Ground-state conditions on ⟨ZZ⟩ for the transverse-field Ising ferromagnet on the doubled simple cubic lattice, J = (−1, −1), h = 4

Spins 1/2 with Pauli matrices X, Y, Z sit on the infinite doubled simple cubic lattice (two copies, or layers, joined site by site). Its 3D cell has two sites (A1, A2), and A1(1,0,0) is A1 shifted by (1,0,0) cells. Each cell's seven bonds form two symmetry classes:
class 1, J₁ = −1: A1–A1(1,0,0), A1–A1(0,1,0), A1–A1(0,0,1), A2–A2(1,0,0), A2–A2(0,1,0), A2–A2(0,0,1) (in a layer, making separate nets)
class 2, J₂ = −1: A1–A2 (rungs, making dimers)
H = Σ J ZᵢZⱼ − h Σ Xᵢ counts each bond once, with h = 4. Bound z₂, the mean of ⟨ZZ⟩ over the class-2 bonds, from both sides, for every periodic state that has the least energy per site, e.

Bounds and ranges are rounded outwards (lower ends down, upper ends up). Widths and percentages come from the printed numbers.

Let z₁, z₂ be the means of ⟨ZZ⟩ over each class and x that of ⟨X⟩ over the sites. Then e = −3z₁ − 0.5 z₂ − 4x. A ground state is stationary, ⟨[H, O]⟩ = 0 for any local O. It is also stable, ⟨P†[H, P]⟩ ≥ 0, as no local operator P can lower its energy (Bratteli–Kishimoto–Robinson). Both conditions are linear in the state, so they survive averaging over symmetries.

Call A1 site 0 and its neighbours A1(1,0,0), A1(−1,0,0), A1(0,1,0), A1(0,−1,0), A1(0,0,1), A1(0,0,−1), A2 sites 1 to 7. Then
  [H, Z₀]/2i = 4Y₀
  [H, Y₀]/2i = −4Z₀ + X₀Z₁ + X₀Z₂ + X₀Z₃ + X₀Z₄ + X₀Z₅ + X₀Z₆ + X₀Z₇
For P = aZ₀ + ibY₀, stability reads a²(4x) + 2ab(4) + b²(4x + 6z₁ + z₂) ≥ 0 for all real a and b. So x > 0 and, since |⟨ZZ⟩| ≤ 1, the determinant gives 4x² + 7x ≥ 4. That alone proves x ≥ 0.453.
Stationarity of Y₀Z₁, with equivalent strings merged, is
  x + 4⟨Y₀Y₁⟩ − 4z₁ + ⟨X₀Z₁Z₂⟩ + 4⟨X₀Z₁Z₃⟩ + ⟨X₀Z₁Z₇⟩ = 0.

Any state bounds e from above. These repeat a unit along the given cell vectors, perhaps with commuting or disjoint gates on top, so that interval arithmetic can evaluate them on the infinite lattice.
optimized unit | repeated by | e ≤
two unentangled spins | (1,0,0) (0,1,0) (0,0,1) | −4.6428
two spins with 7 commuting gates exp(−iθSᶻSᶻ), one a bond, in local axes | (1,0,0) (0,1,0) (0,0,1) | −4.6585
one 16-site cluster | (2,0,0) (1,0,−2) (0,2,0) | −4.6517
one 16-site cluster joined by four 4-site gates | (2,0,0) (1,0,−2) (0,2,0) | −4.6565

The matrix ⟨P†Q⟩ over any list of operators is positive semidefinite in every state. A ground state averaged over symmetries keeps its energy, so entries can be equated under translations and 96 point operations, and many vanish or coincide by spin symmetries and time reversal. Optimizing over the remaining entries, or moments, is a semidefinite program, whose dual certificate is verified in interval arithmetic. The list is centred on A1, with 1 included, and reach is the sum of an operator's sites' distances from the centre, in bonds. This positivity uses X, Y, Z to reach 3 (264); H's own bond strings to reach 3 (49); other Pauli strings on bonds to reach 1 (56). Stability uses X, Y, Z to reach 2 (96); bond strings to reach 1 (63). The equations come from those short products O of two listed operators whose commutator needs no new moment. Each row minimizes and maximizes z₂, and also e where no trial energy is assumed.
row | constraints | moments | equations | z₂ | width, of the possible 2 | e | seconds for z₂
1 | positivity, and e at most the unentangled state's | 357 | 0 | 0.523 to 0.759 | 12% | ≥ −4.6720 | 3
2 | positivity, and e at most the best trial state's | 357 | 0 | 0.569 to 0.728 | 8.0% | ≥ −4.6720 | 3
3 | positivity and stationarity, with no trial state | 357 | 10 | −1.000 to 1.000 | 100% | −4.6719 to 4.6719 | 2
4 | row 3, and stability for P on one site | 357 | 10 | −0.346 to 0.681 | 51% | −4.6719 to −4.0084 | 2
5 | row 3, and stability for sums of one-site operators | 376 | 17 | −0.240 to 0.675 | 46% | −4.6717 to −4.1603 | 3
6 | row 5, with bond strings in those sums | 755 | 77 | −0.150 to 0.663 | 41% | −4.6669 to −4.2155 | 4
7 | row 6 without stationarity | 755 | 0 | −0.199 to 0.667 | 43% | −4.6698 to −4.2046 | 4
8 | row 6, and e at most the best trial state's | 755 | 77 | 0.629 to 0.663 | 1.7% | ≥ −4.6669 | 4
9 | row 8 with longer lists | 1658 | 77 | 0.638 to 0.661 | 1.2% | ≥ −4.6646 | 24

Row 9 takes products of spins two steps apart to reach 2 (405) for positivity. The trial energy alone (row 2) leaves a window of 0.159, stability and stationarity alone (row 6) leave 0.813, and together (row 8) they leave 0.034. With no wavefunction at all, the conditions prove e ≤ −4.2155, which is weaker than even the unentangled state.

The rows' certificates aren't printed. Row 9 gives the best lower bound on e, and a trial state the best upper one. So −4.6646 ≤ e ≤ −4.6585, which is 0.0157 to 0.0218 below the unentangled state's −4.6428. Quantum Monte Carlo on 1024 sites at temperature 1/10 gives an uncertified −4.6572 ± 0.0012, which is 0.0013 above the upper bound, but within twice its error of it.
The result is 0.638 ≤ z₂ ≤ 0.661, from row 9. The unentangled state has 0.673, which is ruled out, and the best trial state has 0.660. Row 8 also bounds other symmetry-averaged means:
mean | proved range
z₁ | 0.637 to 0.663
x | 0.586 to 0.607
ZZ on A1–A1(1,1,0) (2 steps apart) | 0.625 to 0.653
ZZ on A1–A2(1,0,0) (2 steps apart) | 0.618 to 0.653
ZZ on A1–A1(1,1,1) (3 steps apart) | 0.619 to 0.655
ZZ on A1–A2(1,1,0) (3 steps apart) | 0.616 to 0.654

At other fields, row 6 needs no trial state to give:
h | z₂ | e | width of e's range, relative to its lower end
1 | −0.960 to 0.980 | −3.5716 to −1.3168 | 63%
2 | −0.827 to 0.918 | −3.7875 to −2.3028 | 39%
3 | −0.566 to 0.813 | −4.1510 to −3.2596 | 21%
5 | 0.075 to 0.467 | −5.3417 to −5.1788 | 3.0%
6 | 0.087 to 0.236 | −6.1788 to −6.1503 | 0.46%
8 | 0.066 to 0.073 | −8.1149 to −8.1128 | 0.026%